An image state outside a dielectric in a pressing field

The image charge is 0.5, so v = 0.125/z. In atomic units H = −½ d²/dz² + V on the continuum z > 0, with a hard wall at 0 and V = −v + 0.0005z. Enclose E, the lowest level.

Bounds are rounded outwards (lower ones down, upper ones up), and coefficients so as to lower each tangent and raise the parabola; even an exact value may get a small safety margin. Gaps and percentages come from the printed numbers.

Since V ≥ −0.125/z, the Coulomb level with no nodes, n = 1, gives E ≥ −0.125²/(2·1²) = −1/128. V is convex in 1/z, so it lies above its tangent at z = 6.7, 0.00669 − 0.1475/z. Hence E ≥ 0.00669 − 0.1475²/(2·1²) ≥ −0.00419. V is concave in z², so it lies below the parabola −0.01262 + 0.00005701z² that touches at z = 12. Its frequency is ω = √0.00011402, so E ≤ −0.01262 + 1.5ω ≤ 0.0034.

The positive function ψ = z (z + 110)^(41.8) exp(−0.505z) has
  Hψ/ψ = V − 0.1275125 + 0.125/z + 21.489/(z + 110) − 852.72/(z + 110)².
Interval arithmetic shows that this exceeds −0.0028 everywhere, so by Barta's theorem E does too.
Some values, each from the unrounded v:
z | V | tangent | parabola | Hψ/ψ
0.3 | −0.417 | −0.485 | −0.0126 | −0.00263
0.9 | −0.138 | −0.157 | −0.0126 | −0.00263
2 | −0.0615 | −0.0671 | −0.0124 | −0.00262
5 | −0.0225 | −0.0228 | −0.0112 | −0.00263
7 | −0.0144 | −0.0144 | −0.00983 | −0.00264
9 | −0.00939 | −0.00970 | −0.00800 | −0.00265
10 | −0.00750 | −0.00806 | −0.00692 | −0.00265
20 | 0.00375 | −6.85e-4 | 0.0102 | −0.00267
50 | 0.0225 | 0.00374 | 0.130 | −0.00152

Temple's E ≥ ⟨H⟩ − variance/(ρ − ⟨H⟩) needs a floor ρ under all but one level. The tangent at z = 16, with n = 2, gives 0.01599 − 0.2531²/(2·2²) ≥ 0.00798. That is used as ρ. The trial φ = z (1 + 0.075z)exp(−0.2z) has Hφ = z (0.000625 − 0.0015z)exp(−0.2z) + (V + 0.125/z)φ, so ⟨H⟩ ≈ 0.01190 − 0.01925 + 0.00472 = −0.00263, the first term being kinetic, with variance 5.39e-7. Subtracting 5.39e-7/0.0106 gives E ≥ −0.00269.

Lehmann's and Ritz's bounds from z (1 + (α − 0.125)z)exp(−αz), with a geometric sequence of α chosen afresh in each row. The moments (uncertified) are Ritz's, and the variance is that of the mixture with the highest Temple bound. Gaps are relative to the last ⟨v⟩.
functions | first α | ratio | ⟨z⟩ | ⟨v⟩ | variance | lower | upper | gap/⟨v⟩ | seconds, given the α
1 | 0.2 | – | 9.43 | 0.0192 | 5.4e-7 | −0.002682 | −0.002630 | 0.0027 | 0.007
2 | 0.11 | 1.5 | 9.30 | 0.0193 | 1.3e-7 | −0.002655 | −0.002644 | 5.7e-4 | 0.01
3 | 0.17 | 1.2 | 9.30 | 0.0192 | 8.1e-9 | −0.00264768 | −0.00264696 | 3.8e-5 | 0.02
5 | 0.2 | 1.2 | 9.30 | 0.0192 | 1.0e-9 | −0.002647197 | −0.002647118 | 4.1e-6 | 0.03
8 | 0.1 | 1.2 | 9.30 | 0.0192 | 2.8e-12 | −0.00264712664 | −0.00264712638 | 1.4e-8 | 0.04

So −0.00264712664 ≤ E ≤ −0.00264712638. Half of the variance comes from z < 10 with one function, and from z < 18 with 8. Relative to ⟨v⟩, the earlier lower bounds fall short of the best upper one by 27% (Coulomb), 8.0% (tangent) and 0.80% (Barta).

Varying the pressing field:
the pressing field | tangent | parabola | lower | upper
0.000175 | −0.00648 | −0.00073 | −0.005853 | −0.005852
0.00035 | −0.00523 | 0.0016 | −0.004077 | −0.004076
0.0005 | −0.00419 | 0.0034 | −0.002648 | −0.002647
0.0007 | −0.00287 | 0.00564 | −0.000840 | −0.000839
0.0014 | 0.00142 | 0.01261 | 0.004908 | 0.004909